A lower bound worked in full for HAsAsH with its H1–As1–As2–H2 dihedral at 150°, (4e, 3o)

The model geometry is planar C2h, with these bond lengths in Å: As1–As2 2.24; As1–H1, As2–H2 1.53. Angle: H1–As1–As2 93°. Dihedral: H1–As1–As2–H2 180°. From there the two halves turn rigidly about As1–As2, until the dihedral H1–As1–As2–H2 is 150°. H is the Coulomb Hamiltonian of 4 electrons in the 3 natural orbitals of a ¹A CASSCF/cc-pVDZ solution, with 32 inner orbitals (17 a, 15 b) kept full.

Orbitals (C2 labels; main atomic weights):
1 (b): mixed; As 4s 73%, As 4p 24%
2 (a): π(As1–As2); As 4p 99%
3 (b): π*(As1–As2); As 4p 100%

With E_pq = Σ_σ a†_pσ a_qσ, and leaving out the constant energy of the nuclei and inner orbitals, H = Σ h_pq E_pq + ½ Σ (pq|rs)(E_pq E_rs − δ_qr E_ps). The integrals below, rounded to whole millihartrees (mEh), define this finite model, whose lower bounds say nothing about the continuum. Those not related to them by permutation symmetry are zero.
h₁₁ = −1492, h₂₂ = −1176, h₃₃ = −1052
(11|11) = 327, (22|22) = 309, (33|33) = 309, (11|22) = 290, (11|33) = 300, (22|33) = 303
(12|12) = 31, (13|13) = 49, (23|23) = 93
(12|23) = −1, (13|33) = 3

Enclose its lowest singlet energy E by a trial state and a certificate short enough to check.

Energy bounds are rounded outwards (lower ones down, upper ones up), and floors on eigenvalues are rounded down. Gaps come from the printed energies.

The determinant Φ with occupations |220⟩ has E₀ = 2h₁₁ + 2h₂₂ + (11|11) + (22|22) + 4(11|22) − 2(12|12) = −3602. These orthogonal functions have its spin:
E₃₂²Φ/2, with coupling to Φ (23|23) = 93, lies −2h₂₂ + 2h₃₃ − (22|22) + (33|33) − 4(11|22) + 4(11|33) + 2(12|12) − 2(13|13) = 252 above it
E₃₁²Φ/2, with coupling to Φ (13|13) = 49, lies −2h₁₁ + 2h₃₃ − (11|11) + (33|33) − 4(11|22) + 4(22|33) + 2(12|12) − 2(23|23) = 790 above it
On Φ and these, H − E₀ has the lower triangle [0; 93, 252; 49, 31, 790]. The coefficients 1, −0.32, −0.05 give E ≤ −3602 − 35.6482/1.1049 ≤ −3634.26. Full CI, which is numerically exact, gives E ≤ −3634.270, so the correlation energy E₀ − E is 32.270 mEh.

On 4 electrons, H is a sum over pairs of K = (h + h′)/3 + v, where h and h′ act on the pair's two electrons and v is their repulsion. A singlet has on average 3 singlet and 3 triplet pairs. Each costs at least K's lowest eigenvalue for its spin (the D condition). The normalized pair 11 has 2×(−1492)/3 + 327 = −667.7, and 12 has (−1492 − 1176)/3 + 290 ± 31. Here are K's blocks, as rounded lower triangles, each with a floor on its eigenvalues that was proved by exact elimination.
Singlet 11, 13, 22, 33: [−667.7; 0, −499.0; 31.0, −1.4, −475.0; 49.0, 4.2, 93.0, −392.3] ≥ −677.5
Singlet 12, 23: [−568.3; −1.0, −346.7] ≥ −568.4
Triplet 12, 23: [−630.3; −1.0, −532.7] ≥ −630.4
Triplet 13: −597.0
So E ≥ −3×677.5 − 3×630.4 = −3923.7, a gap of 897% of the correlation energy.

Holes give the Q condition. The full shell has the Fock elements F₁₁ = −1492 + 327 + 2×290 − 31 + 2×300 − 49 = −65, F₂₂ = −1176 + 309 + 2×290 − 31 + 2×303 − 93 = 195, F₃₃ = −1052 + 309 + 2×300 − 49 + 2×303 − 93 = 321 and F₁₃ = 4, and the energy tr(h + F) = −3269. Its 2 holes have −F for h and the same repulsion, and form one singlet pair.
Singlet 11, 13, 22, 33: [457.00; −5.66, 93.00; 31.00, −1.41, −81.00; 49.00, −1.41, 93.00, −333.00] ≥ −365.28
Singlet 12, 23: [191.00; −5.00, −120.00] ≥ −120.09
So E ≥ −3269 − 365.28 = −3634.28, which is exact but for rounding, since any state of one pair is allowed.